C₂¹¹⁺ at a bond length of 4, lowest πu state: a moment bootstrap for the energy, and which identities to add

An electron moves around two fixed nuclei on the z axis: A, of charge 6, at z = −2, and B, of charge 6, at z = 2. Its distances are a from A and b from B. E is the lowest level with angular momentum 1 about the z axis. In atomic units, without the constant Coulomb energy between A and B,
  H = −∇²/2 + V, with V = −6/a − 6/b.
A large variational calculation gives E ≈ −5.99521 (computed), and the continuum for this symmetry starts at 0. The task is to prove a lower bound without a basis set.

The configurations are |a − b| ≤ 4 ≤ a + b. Let c = (a² + b² − 16)/(2ab), the cosine of the angle between the directions to A and B. The lowest state is unique and has no nodes beyond those that its symmetry forces, so it is χ times a function of a and b that is symmetric in a and b, where χ = x + iy. As ∇²χ = 0, ∇²(χf) = χΔf, where Δf = ∇²f + 2∇χ·∇f/χ. Then
  |∇a|² = 1, |∇b|² = 1, ∇a·∇b = c, Δa = 4/a, Δb = 4/b.

Let ψ be the lowest state, ⟨X⟩ the mean of X with weight |ψ|², and g = ∇ ln(ψ/χ). For any function f, ⟨f(H − E)⟩ = 0, which after integrating by parts reads
  ⟨f|g|²/2 + f(V − E) − Δf/4⟩ = 0.
For any vector field Y, integrating by parts gives
  ⟨Y·g + div Y/2⟩ = 0,
where div includes the weight |χ|², so that div(h∇v) = ∇h·∇v + hΔv. Here Y and ∇f must stay bounded near the charges, have no jumps, and grow at most like a power, so that no boundary term is left. The bootstrap keeps a few of these identities, forgets that they come from a wave function, and allows any probability distribution of the configuration and of g that satisfies them. The bound is the lowest energy of any allowed distribution. An identity that this distribution already satisfies can't improve it alone. One that it violates may not either, if other distributions tie with it. To prove a bound, add the identities with multipliers, so that f and Y become sums. Completing the square in g gives
  ⟨f(V − E) − Δf/4 + div Y/2 − |Y|²/(2f)⟩ ≤ 0, provided that f ≥ 0.
So if the function in these brackets is nowhere negative with E₀ in place of E, then (E − E₀)⟨f⟩ ≥ 0, and E ≥ E₀. “Proved” means that this was verified rigorously for all configurations by Bernstein subdivision. Proved bounds are rounded down, and the gaps and their percentages come from the bounds and E as printed. Limits are for ε → 0⁺, and a vanishing probability can still add to a mean that is large there. The distributions are rounded, so they meet even the kept identities only to within about 3% of their terms.

Each round scans a list of 16 simple identities for single additions, taking each f with its matching Y. It also looks for groups, by adding all the identities up to some degree and, if they gain, dropping the least useful in turn. It sets aside additions that gain too little, are numerically doubtful, or would bring more than 6 new identities or 17 in all. Of the rest it keeps the one with the largest estimate of ln(old gap/new gap)/(n + 1), even if another has a better bound. Here n is the number of identities added, and the gap is to the computed E. Any other additions shown are picked afterwards, and only if their bounds are worse and don't nearly tie. The tests on the distributions also come afterwards, and play no part in the choice.

Start with (1) and (2):
  (1) f = 1: ⟨|g|²⟩/2 − 6⟨1/a⟩ − 6⟨1/b⟩ − E = 0.
  (2) Y = ∇a + ∇b: ⟨∇a·g⟩ + ⟨∇b·g⟩ + 2⟨1/a⟩ + 2⟨1/b⟩ = 0.
With f = 1 and Y = 3∇a + 3∇b, E ≥ −18 is proved, which leaves a gap of 12 to the computed E.
The allowed distribution with the lowest energy is about this one (computed), which no wave function has:
  probability 1 at a = 5, b = 1 (on the axis, on the side of B), with g = −3∇a − 3∇b
  probability 4.8ε at a = 4 + ε, b = ε (at B), with g = −3∇a − 3∇b

Round 1. Some of the candidate identities, tested on this distribution with E = −18:
  (3) f = ab: ⟨ab|g|²⟩/2 − ⟨a/b⟩ − ⟨b/a⟩ − 6⟨a⟩ − 6⟨b⟩ − ⟨c⟩/2 − E⟨ab⟩ = 0.
    Here the left side is 90.0 − 24.2 − 0.2 − 30.0 − 6.0 − 0.5 + 90.0 ≈ 119.1.
  (4) Y = ab∇a + ab∇b: ⟨ab∇a·g⟩ + ⟨ab∇b·g⟩ + ⟨a(5 + c)⟩/2 + ⟨b(5 + c)⟩/2 = 0.
    Here the left side is −30.0 − 30.0 + 15.0 + 3.0 ≈ −42.0.
  (5) f = a³ + b³: ⟨(a³ + b³)|g|²⟩/2 − 9⟨a⟩/2 − 9⟨b⟩/2 − 6⟨a³/b⟩ − 6⟨a²⟩ − 6⟨b³/a⟩ − 6⟨b²⟩ − E⟨a³ + b³⟩ = 0.
    Here the left side is 2270 − 20 − 5 − 2590 − 150 − 1 − 6 + 2270 ≈ 1770.
  (6) Y = a³∇a + b³∇b: ⟨a³∇a·g⟩ + ⟨b³∇b·g⟩ + 7⟨a²⟩/2 + 7⟨b²⟩/2 = 0.
    Here the left side is −750 − 6 + 88 + 4 ≈ −664.
  (7) Y = a³∇b + b³∇a: ⟨b³∇a·g⟩ + ⟨a³∇b·g⟩ + 2⟨a³/b⟩ + 2⟨b³/a⟩ + 3⟨a²c⟩/2 + 3⟨b²c⟩/2 = 0.
    Here the left side is −6 − 750 + 864 + 0.4 + 38 + 2 ≈ 148.
Adding identities to those kept so far would give (computed):
  (3) and (4): no gain (meaning under about 1% of what is left to gain)
  (5), (6) and (7): E ≥ −6.09
Keep (5), (6) and (7). Leaving one of them out would give, for example (computed):
  (5) and (6) alone: E ≥ −9.55
With f = 1 + 0.1316a³ + 0.1316b³ and Y = (1.65 + 0.04a³ + 0.416b³)∇a + (1.65 + 0.416a³ + 0.04b³)∇b, E ≥ −6.095 is proved, which leaves a gap of 0.10.
The allowed distribution with the lowest energy is about this one (computed), which no wave function has:
  probability 0.89 at a = 3.86, b = 0.79 (on the side of B), with g = −0.48∇a − 2.96∇b
  probability 0.11 at a = 4.96, b = 0.96 (on the axis, on the side of B), with g = −0.4∇a − 3.05∇b
  probability 0.27ε at a = 4 + ε, b = ε (at B), with g = −0.45∇a − 3∇b

Round 2. Some of the candidate identities, tested on this distribution with E = −6.095:
  (8) f = a + b: ⟨(a + b)|g|²⟩/2 − ⟨1/a⟩ − ⟨1/b⟩ − 12 − 6⟨a/b⟩ − 6⟨b/a⟩ − E⟨a + b⟩ = 0.
    Here the left side is 22.0 − 0.3 − 1.5 − 12.0 − 36.0 − 1.2 + 29.2 ≈ 0.2.
  (9) Y = a∇b + b∇a: ⟨b∇a·g⟩ + ⟨a∇b·g⟩ + 2⟨a/b⟩ + 2⟨b/a⟩ + ⟨c⟩ = 0.
    Here the left side is −0.5 − 11.9 + 12.0 + 0.4 + 0.04 ≈ 0.04.
  (10) Y = a∇a + b∇b: ⟨a∇a·g⟩ + ⟨b∇b·g⟩ + 5 = 0.
    Here the left side is −2.74 − 2.42 + 5.00 ≈ −0.16.
  (11) f = a² + b²: ⟨(a² + b²)|g|²⟩/2 − 5 − 6⟨a²/b⟩ − 6⟨a⟩ − 6⟨b²/a⟩ − 6⟨b⟩ − E⟨a² + b²⟩ = 0.
    Here the left side is 77 − 5 − 144 − 24 − 1.0 − 5 + 101 ≈ −1.
  (12) Y = a²∇a + b²∇b: ⟨a²∇a·g⟩ + ⟨b²∇b·g⟩ + 3⟨a⟩ + 3⟨b⟩ = 0.
    Here the left side is −12.6 − 2.0 + 11.9 + 2.4 ≈ −0.3.
  (13) Y = a²∇b + b²∇a: ⟨b²∇a·g⟩ + ⟨a²∇b·g⟩ + 2⟨a²/b⟩ + 2⟨b²/a⟩ + ⟨ac⟩ + ⟨bc⟩ = 0.
    Here the left side is −0.5 − 48.1 + 47.8 + 0.3 + 0.3 + 0.05 ≈ −0.2.
Adding identities to those kept so far would give (computed):
  (8), (9) and (10): E ≥ −6.079
  (8), (10), (11) and (12): E ≥ −6.052
  (13): E ≥ −6.083
  (10): no gain
  (12): E ≥ −6.087
Keep (8), (10), (11) and (12). Leaving one of them out would give, for example (computed):
  (8), (10) and (11) alone: E ≥ −6.073
  (8), (10) and (12) alone: E ≥ −6.067
With f = 1 − 0.298a − 0.298b + 0.06a² + 0.06b² + 0.00141a³ + 0.00141b³ and Y = (1.3424 − 0.86a + 0.2a² − 0.014a³ + 0.017b³)∇a + (1.3424 − 0.86b + 0.2b² + 0.017a³ − 0.014b³)∇b, E ≥ −6.054 is proved, which leaves a gap of 0.059.
One more round was tried, but did not end in a better proved bound.

With 9 identities, the gap is 0.49% of the first one, and 0.98% of the binding energy.